A one-dimensional mixture of two Bose gases and one Fermi gas with contact repulsion

Spinless particles fill an infinite line, with ħ = 1, total density 1 and pair potentials λc δ(x − x′). We bound the ground-state energy per particle, E, at λ = 0.02, 0.2, 0.5 and 10.

Species | Density | Mass | c with A | c with B | c with C
A (boson) | 0.3 | 1 | 5 | 2 | 3
B (boson) | 0.4 | 4 | 2 | 3 | 5
C (fermion) | 0.3 | 5 | 3 | 5 | –

Bounds on E and e(γ) are rounded outwards (lower ones down, upper ones up). Gaps come from the printed numbers.

A Lieb–Liniger gas of density n, inverse mass μ and coupling g has the energy density μn³e(γ)/2, with γ = g/(μn). Here e rises from γ at weak coupling to π²/3, and is enclosed from its integral equation, at the unrounded γ. The lowest state of any symmetry is bosonic, so this is a lower bound for any set of species that share μ and g. Split H into such pieces, where the μ's of those that hold a species add to at most its 1/mass, and the g's of those that hold a pair to at most its λc. The pieces' energies add to a lower bound. Like fermions never meet, so their coupling counts as ∞.

λ | Piece | n | μ | g | γ | e(γ) ≥ | Energy
0.02 | ABC | 1 | 0.059 | 0.04 | 0.678 | 0.47041 | 0.013877
0.02 | AC | 0.6 | 0.014 | 0.02 | 2.38 | 1.1753 | 0.001777
0.02 | BC | 0.7 | 0.019 | 0.02 | 1.50 | 0.86379 | 0.002815
0.02 | A | 0.3 | 0.927 | 0.04 | 0.144 | 0.12201 | 0.001527
0.02 | C | 0.3 | 0.108 | ∞ | ∞ | 3.2898 | 0.004797
So E ≥ 0.0247. Unused coupling: BC 0.04.
0.2 | ABC | 1 | 0.17 | 0.4 | 2.35 | 1.166 | 0.0991
0.2 | BC | 0.7 | 0.03 | 0.16 | 7.62 | 2.108 | 0.0108
0.2 | A | 0.3 | 0.83 | 0.6 | 2.41 | 1.184 | 0.0133
0.2 | B | 0.4 | 0.05 | 0.04 | 2.00 | 1.050 | 0.0017
So E ≥ 0.124. Unused coupling: AC 0.2, BC 0.44.
0.5 | ABC | 1 | 0.198 | 1 | 5.05 | 1.777 | 0.1759
0.5 | BC | 0.7 | 0.00183 | 0.053 | 41.4 | 2.994 | 0.0009
0.5 | A | 0.3 | 0.802 | 1.5 | 6.23 | 1.949 | 0.0211
0.5 | B | 0.4 | 0.05017 | 0.447 | 22.3 | 2.774 | 0.0045
0.5 | C | 0.3 | 0.00017 | ∞ | ∞ | 3.289 | 8×10⁻⁶
So E ≥ 0.202. Unused coupling: AC 0.5, BC 1.447.
10 | ABC | 1 | 0.2 | 18 | 90.0 | 3.148 | 0.3148
10 | AB | 0.7 | 0.05 | 2 | 57.1 | 3.071 | 0.0263
10 | A | 0.3 | 0.75 | 30 | 133 | 3.193 | 0.0323
So E ≥ 0.373. Unused coupling: AC 12, BB 10, BC 32.

From above, a group of species shares one Lieb–Liniger wavefunction, with μ averaged over its particles and g over its pairs. Groups that overlap are independent, and add the mean field λc n n′ for each two of their species. Separate domains divide the line; n is then the density inside one, and its energy is weighted by its share.

λ | Group | Domain (share) | n | μ | g | γ | e(γ) ≤ | Energy
0.02 | A | 1 (1) | 0.3 | 1 | 0.1 | 0.333 | 0.2589 | 0.00350
0.02 | B | 1 (1) | 0.4 | 0.25 | 0.06 | 0.600 | 0.4259 | 0.00341
0.02 | C | 1 (1) | 0.3 | 0.2 | ∞ | ∞ | 3.290 | 0.00888
Mean field adds 0.02220, so E ≤ 0.0380.
0.2 | A | 1 (0.61) | 30/61 | 1 | 1 | 2.03 | 1.062 | 0.0385
0.2 | B | 1 (0.61) | 40/61 | 0.25 | 0.6 | 3.66 | 1.512 | 0.0325
0.2 | C | 2 (0.39) | 10/13 | 0.2 | ∞ | ∞ | 3.290 | 0.0584
Mean field adds 0.0787, so E ≤ 0.209.
0.5 | AB | 1 (0.68) | 35/34 | 4/7 | 141/98 | 2.45 | 1.196 | 0.2535
0.5 | C | 2 (0.32) | 15/16 | 0.2 | ∞ | ∞ | 3.290 | 0.0867
So E ≤ 0.341.
10 | A | 1 (0.41) | 30/41 | 1 | 50 | 68.3 | 3.106 | 0.2494
10 | B | 2 (0.35) | 8/7 | 0.25 | 30 | 105 | 3.169 | 0.2070
10 | C | 3 (0.24) | 1.25 | 0.2 | ∞ | ∞ | 3.290 | 0.1542
So E ≤ 0.611.

Method | λ = 0.02 | λ = 0.2 | λ = 0.5 | λ = 10
E ≥, pieces of one species (0.02 s per λ) | 0.0157 | 0.043 | 0.058 | 0.078
E ≥, pieces of up to two species (0.05 s) | 0.0222 | 0.094 | 0.141 | 0.228
E ≥, pieces of up to three species (0.08 s) | 0.0247 | 0.124 | 0.202 | 0.373
E ≤, all independent | 0.0380 | 0.266 | 0.614 | 11.179
E ≤, one group | 0.7567 | 0.757 | 0.757 | 0.757
E ≤, all apart | 0.0652 | 0.237 | 0.363 | 0.611
E ≤, best grouping | 0.0380 | 0.209 | 0.341 | 0.611
best gap/upper bound | 35% | 41% | 41% | 39%